A waveguide of width 5 with two bulges

x | 0 | 6 | 9 | 12 | 16 | 17 | 18 | 22 | 28 | 30
ceiling | 5 | 8 | 5 | 8 | 10 | 7 | 7 | 4 | 4 | 5
floor | 0 | 0 | 0 | 0 | 0 | 0 | 0 | 0 | 0 | 0

Two hard walls run straight between these heights, and level beyond them. Bound the eigenvalues λₙ of −∇² below the continuum.

Bounds are rounded outwards (lower ones down, upper ones up), and all levels with the potential V are rounded down. Gaps and percentages come from the printed numbers.

The continuum's edge is π²/25 = 0.3947842. A cross-section of width w costs at least V = π²/w², so the lowest level of −f″ + Vf is a lower bound. Trial states f(x) times the local transverse ground state instead see W = V + (π²(a² + ab + b²)/3 + (a − b)²/4)/w², where a and b are the floor's and ceiling's slopes. So every level of −f″ + Wf is an upper bound (Born–Huang).

x | w | a, b | Ww²
0 to 6 | 5 to 8 | 0, 1/2 | 13π²/12 + 1/16 = 10.75
6 to 9 | 8 to 5 | 0, −1 | 4π²/3 + 1/4 = 13.41
9 to 12 | 5 to 8 | 0, 1 | 4π²/3 + 1/4 = 13.41
12 to 16 | 8 to 10 | 0, 1/2 | 13π²/12 + 1/16 = 10.75
16 to 17 | 10 to 7 | 0, −3 | 4π² + 9/4 = 41.73
17 to 18 | 7 | 0, 0 | π² = 9.870
18 to 22 | 7 to 4 | 0, −3/4 | 19π²/16 + 9/64 = 11.86
22 to 28 | 4 | 0, 0 | π² = 9.870
28 to 30 | 4 to 5 | 0, 1/2 | 13π²/12 + 1/16 = 10.75

At the energy edge − κ², the solution that decays on the left starts with f′/f = κ. By Sturm, a level lies lower exactly if f has a node or ends with f′/f < −κ. In unit steps, integrate with each step's least V at κ = 0.47, and with its largest W at κ = 0.32. The integration carries unrounded values.

to x | w there | least V | f′/f | largest W | f′/f
1 | 11/2 | 0.326 | 0.425 | 0.430 | 0.346
2 | 6 | 0.274 | 0.370 | 0.356 | 0.305
3 | 13/2 | 0.234 | 0.314 | 0.299 | 0.238
4 | 7 | 0.201 | 0.261 | 0.255 | 0.161
5 | 15/2 | 0.175 | 0.208 | 0.219 | 0.074
6 | 8 | 0.154 | 0.156 | 0.191 | −0.028
7 | 7 | 0.154 | 0.117 | 0.274 | −0.049
8 | 6 | 0.201 | 0.130 | 0.372 | 0.031
9 | 5 | 0.274 | 0.201 | 0.536 | 0.250
10 | 6 | 0.274 | 0.250 | 0.536 | 0.386
11 | 7 | 0.201 | 0.222 | 0.372 | 0.337
12 | 8 | 0.154 | 0.165 | 0.274 | 0.238
13 | 17/2 | 0.137 | 0.109 | 0.168 | 0.087
14 | 9 | 0.122 | 0.051 | 0.149 | −0.059
15 | 19/2 | 0.109 | −0.015 | 0.133 | −0.243
16 | 10 | 0.099 | −0.093 | 0.119 | −0.575
17 | 7 | 0.099 | −0.188 | 0.852 | −0.197
18 | 7 | 0.201 | −0.198 | 0.201 | −0.364
19 | 25/4 | 0.201 | −0.212 | 0.304 | −0.555
20 | 11/2 | 0.253 | −0.170 | 0.392 | −0.989
21 | 19/4 | 0.326 | −0.030 | 0.526 | −9.5
22 | 4 | 0.437 | 0.219 | 0.741 | node
23 | 4 | 0.617 | 0.509 | 0.617 | –
24 | 4 | 0.617 | 0.620 | 0.617 | –
25 | 4 | 0.617 | 0.653 | 0.617 | –
26 | 4 | 0.617 | 0.662 | 0.617 | –
27 | 4 | 0.617 | 0.665 | 0.617 | –
28 | 4 | 0.617 | 0.665 | 0.617 | –
29 | 9/2 | 0.487 | 0.592 | 0.672 | –
30 | 5 | 0.395 | 0.514 | 0.531 | –

The first ends above −0.47 with no node, so no level is below 0.1738. The second has a node, so λ₁ ≤ 0.2924. These and finer steps give these levels, where with V only the first is a bound:

step | levels with V | with W
1 | 0.1791, 0.2502, 0.3506 | 0.2913, 0.3372
1/4 | 0.1911, 0.2651, 0.3685 | 0.2652, 0.3173
1/32 | 0.1949, 0.2699, 0.3742 | 0.2585, 0.3119

Cutting off a lead 1.5 widths down with a Robin wall of coefficient κ leaves a tail that costs at least its threshold minus κ². So λₙ is at least the smaller of that and the cut region's n-th level, which finite elements bound by Lehmann–Goerisch. The same functions, with tails that decay at the rate κ, give upper bounds. Binding is the edge minus the upper bound.

n | κ | lower | upper | binding/edge | gap/binding
1 | 0.414 | 0.223327 | 0.223330 | 43.4% | 0.0017%
2 | 0.3197 | 0.292550 | 0.292552 | 25.9% | 0.0020%

Neumann cuts at x = 0 and 30 leave level 3 at or above 0.4014, so exactly two levels lie below the edge. Of the binding energies of the first two, in steps of 1/32, V gives 117% and 122%, and W gives 79% and 81%. The stepped V also has one spurious level.